Ising model on the centred square lattice, with J₁, J₂′, J₃, J₃′ and J₄

The infinite centred square lattice consists of the integer points (x, y), of type A where x + y is even and B where it is odd, with metric R² = x² + y². Each site has a spin σ = ±1, and H = Σ J σᵢσⱼ, counting each pair once, with couplings labelled by symmetry class.

class | R² | example | pairs per site
1 | 1 | (0,0) to (1,0), A–B | 2
2′ | 2 | (1,0) to (0,1), B–B | 1
3 | 4 | (0,0) to (2,0), A–A | 1
3′ | 4 | (−1,0) to (1,0), B–B | 1
4 | 5 | (0,0) to (2,1), A–B | 4

Bound the ground-state energy per site, E₀, for (J₁, J₂′, J₃, J₃′, J₄) = (6, −6, 7, 6, −4), (3, 1, −1, −1, −1), (−3, 1, −1, 1, 1), (−3, −3, 3, 3, 1) and (8, 3, 8, 7, −1).

With spatial averages C = ⟨σᵢσⱼ⟩, the energy per site is E = 2J₁C₁ + J₂′C₂′ + J₃C₃ + J₃′C₃′ + 4J₄C₄. An inequality that holds in every state of a small cluster can be averaged over all the cluster's symmetry images. That makes it a linear constraint on these moments in any configuration, periodic or not. Below, a, b, c, … are the values on a cluster's sites, in order, and brackets give the classes of their pairs. Each step adds a constraint that the last optimum violates, and minimizes E again. The steps were picked from a wider search, with the final certificate known.

For (6, −6, 7, 6, −4), E = 12C₁ − 6C₂′ + 7C₃ + 6C₃′ − 16C₄. Term by term, E ≥ −47 at the moments (C₁, C₂′, C₃, C₃′, C₄) = (−1, 1, −1, −1, 1).
On the triangle a (0,0), b (2,0), c (1,2) [ab in class 3; ac, bc in 4], ⟨(a+b−c)²⟩ = 3 + 2C₃ − 4C₄ ≥ 1, as the sum is odd, so L₁ = 1 + C₃ − 2C₄ ≥ 0. It was −2 at the last optimum; now linear programming gives E ≥ −33 at (−1, 1, 1, −1, 1).
On the triangle a (0,0), b (1,0), c (2,1) [ab in 1; bc in 2′; ac in 4], (a+b−c)² ≥ 1 gives L₂ = 1 + C₁ − C₂′ − C₄ ≥ 0. It was −2; now E ≥ −25 at (−1, 0, −1, −1, 0).
On (0,0), (1,0), (2,0) [ab, bc in 1; ac in 3], (a+b+c)² ≥ 1 gives L₃ = 1 + 2C₁ + C₃ ≥ 0. It was −2; now E ≥ −21 at (−1, −1, 1, −1, 1).
On (−1,0), (1,0), (0,2) [ab in 3′; ac, bc in 4], (a+b−c)² ≥ 1 gives L₄ = 1 + C₃′ − 2C₄ ≥ 0. It was −2; now E ≥ −19 at (0, 1, −1, −1, 0).
On (−1,0), (1,0), (0,1) [ac, bc in 2′; ab in 3′], (a+b−c)² ≥ 1 gives L₅ = 1 − 2C₂′ + C₃′ ≥ 0. It was −2; now E ≥ −47/3 at (−1/3, 1/3, −1/3, −1/3, 1/3).
The certificate is E + 47/3 = (7/3)L₁ + (8/3)L₂ + (14/3)L₃ + (13/3)L₄ + (5/3)L₅, in which no term is negative. From above, a search of periodic cells suggests σ = +1 only where x − y ≡ 0 mod 3 (6-site cell). Per cell 8 of 12, 2 of 6, 4 of 6, 4 of 6 and 8 of 24 pairs are antiparallel, which matches the optimum, so E₀ = −47/3.
Relative to the ordering energy (a uniformly random configuration’s energy minus this one’s), 47/3, the gap went 200%, 111%, 60%, 34%, 21%, 0, and dropping one constraint reopens it to 15% (L₁), 34% (L₂), 60% (L₃), 34% (L₄) or 21% (L₅). For general couplings the multipliers are (4J₃ − 4J₁ − J₂′ − 2J₃′ − 4J₄)/6 on L₁, (2J₁ − J₂′ − 2J₃ − 2J₃′ − 4J₄)/3 on L₂, (4J₁ + J₂′ + 2J₃ + 2J₃′ + 4J₄)/6 on L₃, (J₁ + J₂′ − J₃ + 2J₃′ − 2J₄)/3 on L₄ and (J₃ + J₃′ + 2J₄ − J₁ − J₂′)/3 on L₅. Varying J₂′ alone, the proof holds for −19 ≤ J₂′ ≤ −1. Above −1 the structure is beaten by σ = −1 only where 2x + y ≡ 0, 1 mod 4 (8-site cell), with moments (−1/2, 0, 0, 0, 1/2).

For (3, 1, −1, −1, −1), E = 6C₁ + C₂′ − C₃ − C₃′ − 4C₄. With L₁ to L₅, E ≥ −13 at (−1, −1, 1, 1, 1).
On (0,0), (2,1), (1,2) [bc in 2′; ab, ac in 4], (b+c−a)² ≥ 1 gives L₆ = 1 + C₂′ − 2C₄ ≥ 0. It was −2; now E ≥ −29/3 at (−1, −1/3, 1, 1, 1/3).
On (0,0), (2,0), (0,1) [ac in 1; ab in 3; bc in 4], (a−b+c)² ≥ 1 gives L₇ = 1 + C₁ − C₃ − C₄ ≥ 0. It was −4/3; now E ≥ −19/3 at (−2/3, −1, 1/3, 1, 0).
On (0,0), (0,1), (2,1) [ab in 1; bc in 3′; ac in 4], (a+b−c)² ≥ 1 gives L₈ = 1 + C₁ − C₃′ − C₄ ≥ 0. It was −2/3; now E ≥ −17/3 at (−2/3, −1, 1/3, 1/3, 0).
On (0,0), (1,0), (0,1) [ab, ac in 1; bc in 2′], (a+b+c)² ≥ 1 gives L₉ = 1 + 2C₁ + C₂′ ≥ 0. It was −4/3; now E ≥ −5 at (−1/2, 0, 0, 0, 1/2).
The certificate is E + 5 = L₃ + (1/2)L₆ + 2L₇ + L₈ + (1/2)L₉. Take σ = −1 only where 2x + y ≡ 0, 1 mod 4 (8-site cell). Per cell 12 of 16, 4 of 8, 4 of 8, 4 of 8 and 8 of 32 pairs are antiparallel, which matches the optimum, so E₀ = −5.
Relative to the ordering energy, 5, the gap went 160%, 93%, 27%, 13%, 0, and dropping one constraint reopens it to 20% (L₇), 20% (L₈) or 13% (L₉). Dropping just L₃ or L₆ costs nothing. The simpler choice of σ = −1 on type A and σ = +1 on type B has moments (−1, 1, 1, 1, −1), so the certificate's nonzero term is L₆ = 4, and it lies (1/2)·4 = 2 above the lower bound.

For (−3, 1, −1, 1, 1), E = −6C₁ + C₂′ − C₃ + C₃′ + 4C₄. With L₁ to L₉, E ≥ −13 at (1, −1, 1, −1, −1).
On the sites of L₉, (b+c−a)² ≥ 1 gives L₁₀ = 1 − 2C₁ + C₂′ ≥ 0. It was −2; now E ≥ −9 at (1, 1, 1, 1, −1).
On the sites of L₂, (a−b+c)² ≥ 1 gives L₁₁ = 1 − C₁ − C₂′ + C₄ ≥ 0. It was −2; now E ≥ −25/3 at (1/3, −1/3, 1, −1, −1).
On the sites of L₄, (a+b+c)² ≥ 1 gives L₁₂ = 1 + C₃′ + 2C₄ ≥ 0. It was −2; now E ≥ −19/3 at (1/3, −1/3, 1, 1, −1).
On the sites of L₇, (b+c−a)² ≥ 1 gives L₁₃ = 1 − C₁ − C₃ + C₄ ≥ 0. It was −4/3; now E ≥ −5 at (3/5, 1/5, 1/5, −3/5, −1/5).
The certificate is E + 5 = 2L₁₀ + L₁₁ + L₁₂ + L₁₃. Take σ = −1 only where y ≡ 0, 1 mod 4 (8-site cell). Per cell 4 of 16, 4 of 8, 4 of 8, 4 of 8 and 24 of 32 pairs are antiparallel, and the moments are (1/2, 0, 0, 0, −1/2), so E₀ = −5.
Relative to the ordering energy, 5, the gap went 160%, 80%, 67%, 27%, 0, and dropping one constraint reopens it to 80% (L₁₀), 40% (L₁₁), 40% (L₁₂) or 27% (L₁₃). The simpler choice of σ = −1 only where x − y ≡ 0, 1, 2 mod 6 (6-site cell) has moments (1/3, 1/3, −1/3, −1/3, −1/3), so the certificate's nonzero terms are L₁₀ = 2/3 and L₁₃ = 2/3, and it lies 2·(2/3) + 2/3 = 2 above the lower bound.

For (−3, −3, 3, 3, 1), E = −6C₁ − 3C₂′ + 3C₃ + 3C₃′ + 4C₄. With L₁ to L₁₃, E ≥ −49/5 at (3/5, 1/5, −1, −3/5, −1/5).
On (−1,0), (0,0), (1,0) [ab, bc in 1; ac in 3′], (a−b+c)² ≥ 1 gives L₁₄ = 1 − 2C₁ + C₃′ ≥ 0. It was −4/5; now E ≥ −25/3 at (1/3, 1/3, −1, −1/3, −1/3).
On the sites of L₁, (a+b+c)² ≥ 1 gives L₁₅ = 1 + C₃ + 2C₄ ≥ 0. It was −2/3; now E ≥ −15/2 at (1/2, 1/2, −1, 0, 0).
On the sites of L₃, (a−b+c)² ≥ 1 gives L₁₆ = 1 − 2C₁ + C₃ ≥ 0. It was −1; now E ≥ −19/3 at (1/3, 1/3, −1/3, −1/3, −1/3).
The certificate is E + 19/3 = (4/3)L₅ + (1/3)L₁₁ + (5/3)L₁₄ + (11/6)L₁₅ + (7/6)L₁₆. Take σ = −1 only where x − y ≡ 0, 1, 2 mod 6 (6-site cell). Per cell 4 of 12, 2 of 6, 4 of 6, 4 of 6 and 16 of 24 pairs are antiparallel, which matches the optimum, so E₀ = −19/3.
Relative to the ordering energy, 19/3, the gap went 55%, 32%, 18%, 0, and dropping one constraint reopens it to 42% (L₅), 2.6% (L₁₁), 2.6% (L₁₅) or 18% (L₁₆). Dropping just L₁₄ costs nothing. As C₄ = −1/3 − (1/6)L₅ + (1/3)L₁₁ + (1/6)L₁₄ + (1/3)L₁₅ − (1/3)L₁₆, any configuration within ε of E₀ has −1/3 − (2/7)ε ≤ C₄ ≤ −1/3 + ε.

For (8, 3, 8, 7, −1), E = 16C₁ + 3C₂′ + 8C₃ + 7C₃′ − 4C₄. With L₁ to L₁₆, E ≥ −18 at (0, −1, −1, −1, 0).
On the sites of L₅, (a+b+c)² ≥ 1 gives L₁₇ = 1 + 2C₂′ + C₃′ ≥ 0. It was −2; now E ≥ −15 at (−1/2, 0, 0, −1, 0).
The certificate is E + 15 = 8L₃ + 2L₄ + (3/2)L₁₇ + (7/2)(1 + C₃′). Take σ = −1 only where x − y ≡ 0, 3 mod 4 (4-site cell). Per cell 4 of 8, 2 of 4, 4 of 4, 4 of 4 and 8 of 16 pairs are antiparallel, and the moments are (0, 0, −1, −1, 0), so E₀ = −15.
Relative to the ordering energy, 15, the gap went 20%, 0, and dropping one constraint reopens it to 53% (L₃), 13% (L₄) or 20% (L₁₇). The simpler choice of σ = −1 on type A and σ = +1 on type B has moments (−1, 1, 1, 1, −1), so the certificate's nonzero terms are L₄ = 4, L₁₇ = 4 and 1 + C₃′ = 2, and it lies 2·4 + (3/2)·4 + (7/2)·2 = 21 above the lower bound.

The searches whose results were kept took under 0.01 s, with candidate clusters and inequalities already listed.